Weighted cluster bounds for the depleted Kondo model on the square lattice with flux π at n = 1

Spin-½ electrons move on an infinite two-dimensional lattice with sites A, B, C and D in each cell. Each site i of kind B or C also has a localized spin ½, labelled i′. Each cell's bonds, with the far end's cell offset in brackets, are A–B, A–C, C–D, B–A(1,0), D–C(1,0), C–A(0,1), with t = 1; B–D, D–B(0,1), with t = −1. Each site has four bonds.

  H = −Σ_bonds t T_ij + Σ_sites J_K S_i·S_i′,

with T_ij = Σ_σ (c†_iσ c_jσ + h.c.) and S_i the spin at i. Here J_K = 0 on A and D; J_K = 6 on B and C. There is n = 1 electron per site, and e is the ground-state energy per site. How well do clusters of 2 to 6 sites, and stars, bound e from below?

Bounds are rounded outwards (lower ones down, upper ones up), and levels are rounded down unless marked “about”. Unless stated otherwise, gaps and percentages come from the printed numbers.

Single bonds. Sharing each site's terms equally among its bonds writes H as a sum of two-site operators h.
  8 per cell (1 = A, 2 = B): h = −T_12 + 1.5 S_2·S_2′. With N = 0 to 4 electrons the lowest levels are 0, −0.5625 − 0.0625√337 ≥ −1.7099, −2.1557, −0.5625 − 0.0625√337 ≥ −1.7099 and 0.
The minima add, so e ≥ 8 × (−2.1557)/4 = −4.3114.

Stars. Give each site its own terms and half of each of its bonds. Its neighbours then enter through a single orbital 2, with hopping ½√(Σt²).
  A and D: Σt² = 4 × 1², so h = −T_12, with lowest levels 0, −1, −2, −1 and 0 for N = 0 to 4.
  B and C: Σt² = 4 × 1², so h = −T_12 + 6 S_1·S_1′, with lowest levels 0, −2.25 − 0.25√97 ≥ −4.7123, −4.7351, −2.25 − 0.25√97 ≥ −4.7123 and 0 for N = 0 to 4.
So e ≥ [2 × (−2.0000) + 2 × (−4.7351)]/4 ≥ −3.3676.

Upper bounds come from trial states. Uncorrelated sites, filled at random so as to minimize just the on-site terms, have energy −2.25. A Fermi sea among frozen local spins (a net spin of 0.25 per site) gives e ≤ −2.0743. Separate strips holding 3/4 of the bonds, in matrix-product states of bond dimension 50, give e ≤ −2.6255. A gap is the distance from a lower bound to −2.6255, relative to the energy −2.25 + 2.6255 = 0.3755 gained over the uncorrelated sites.

Anderson's clusters. Averaging a ground state over the lattice's symmetries keeps its energy and gives equivalent terms equal means. The equivalent sites are A ~ D and B ~ C. Symmetries may change signs of c, so within a type a hopping on a bond of opposite t counts with a minus sign. So if a cluster operator h has the same total coefficient, for each type of term, as one cell of H, then 4e = ⟨h⟩, which is at least the lowest level λ of h over all sectors of particle number and Sᶻ. Particle–hole symmetry makes a chemical potential unnecessary. A cluster's means refer to the lowest state of h, or to a mixture if there are several. The table gives the lower bound on e when each total is shared equally, and when the shares are optimized. Sites are named by position, so B10 is site B of cell (1,0).
row | sites | shape | bonds | largest sector | equal weights | optimized | gap | seconds
(a) | A00 B00 C00 | path | 2 | 28 | −3.8782 | −3.8782 | 334% | <0.1
(b) | A00 B00 C00 D00 | 4-ring | 4 | 104 | −3.3276 | −3.3276 | 187% | <0.1
(c) | A00 B00 D00 A10 | star | 3 | 52 | −2.9591 | −2.9591 | 89% | <0.1
(d) | A00 B00 C00 D00 A01 | 4-ring, one dangling site | 5 | 325 | −3.1067 | −2.9591 | 89% | 0.5
(e) | B00 C00 D00 B01 C10 | star | 4 | 1126 | −3.5311 | −3.5311 | 241% | 0.3
(f) | A00 B00 C00 D00 A01 B01 | two 4-rings | 7 | 2136 | −3.1519 | −2.9591 | 89% | 3
(g) | A00 B00 C00 D00 B01 C10 | 4-ring, two dangling sites | 6 | 4272 | −3.4265 | −3.2529 | 167% | 19
With equal weights (d), (e), (f) and (g) each lose to some smaller cluster. At equal size, optimized (c) beats (b) despite having fewer bonds.

Number the sites as listed, from 1. Row (d) has bonds 12 13 24 34 35. In its certificate, h is the sum over rows of the coefficient times the average of the operators.
operators | equal share | mean at equal shares (uncertified) | optimized coefficient, rounded
T_ij, total −8:
  T_12 | 1/5 | 0.90 | 0
  T_13 | 1/5 | 0.87 | −2.66
  −T_24 | 1/5 | 0.90 | 0
  T_34 | 1/5 | 0.87 | −2.67
  T_35 | 1/5 | 0.87 | −2.67
S_i·S_i′ on B and C, total 12:
  S_2·S_2′ | 1/2 | −0.50 | 0
  S_3·S_3′ | 1/2 | −0.40 | 12
With 0, 1, 2, … electrons the lowest levels are about 0.00, −10.95, −11.836, −11.836, −11.836, −11.836, −11.836, −11.836, −11.836, −10.95, 0.00. The proved minimum gives e ≥ −11.8361/4 ≥ −2.9591. Equal weights let ⟨S_3·S_3′⟩ exceed ⟨S_2·S_2′⟩ by 0.10, and the optimum brings both to about −0.49. Site 2 ends up unused.

Reweighting (d) gains 0.1476, or 31% of its gap at equal weights. By the unrounded bounds of separate runs, reweighting only S_i·S_i′ gives 5% of that gain and only T_ij gives under 1%.

The gap 0.3336 of (d) splits among the terms of H by the difference of their uncertified means (each T as on the first bond of its type):
term | coefficient per site | mean in the bound | in the best trial state | part of the gap
T_ij | −2 | 0.7504 | 0.4011 | 0.699
S_i·S_i′ on B and C | 3 | −0.4861 | −0.6078 | −0.365

Result: −2.9591 ≤ e ≤ −2.6255, a gap of 89%. The lower bound comes from row (d), as worked above.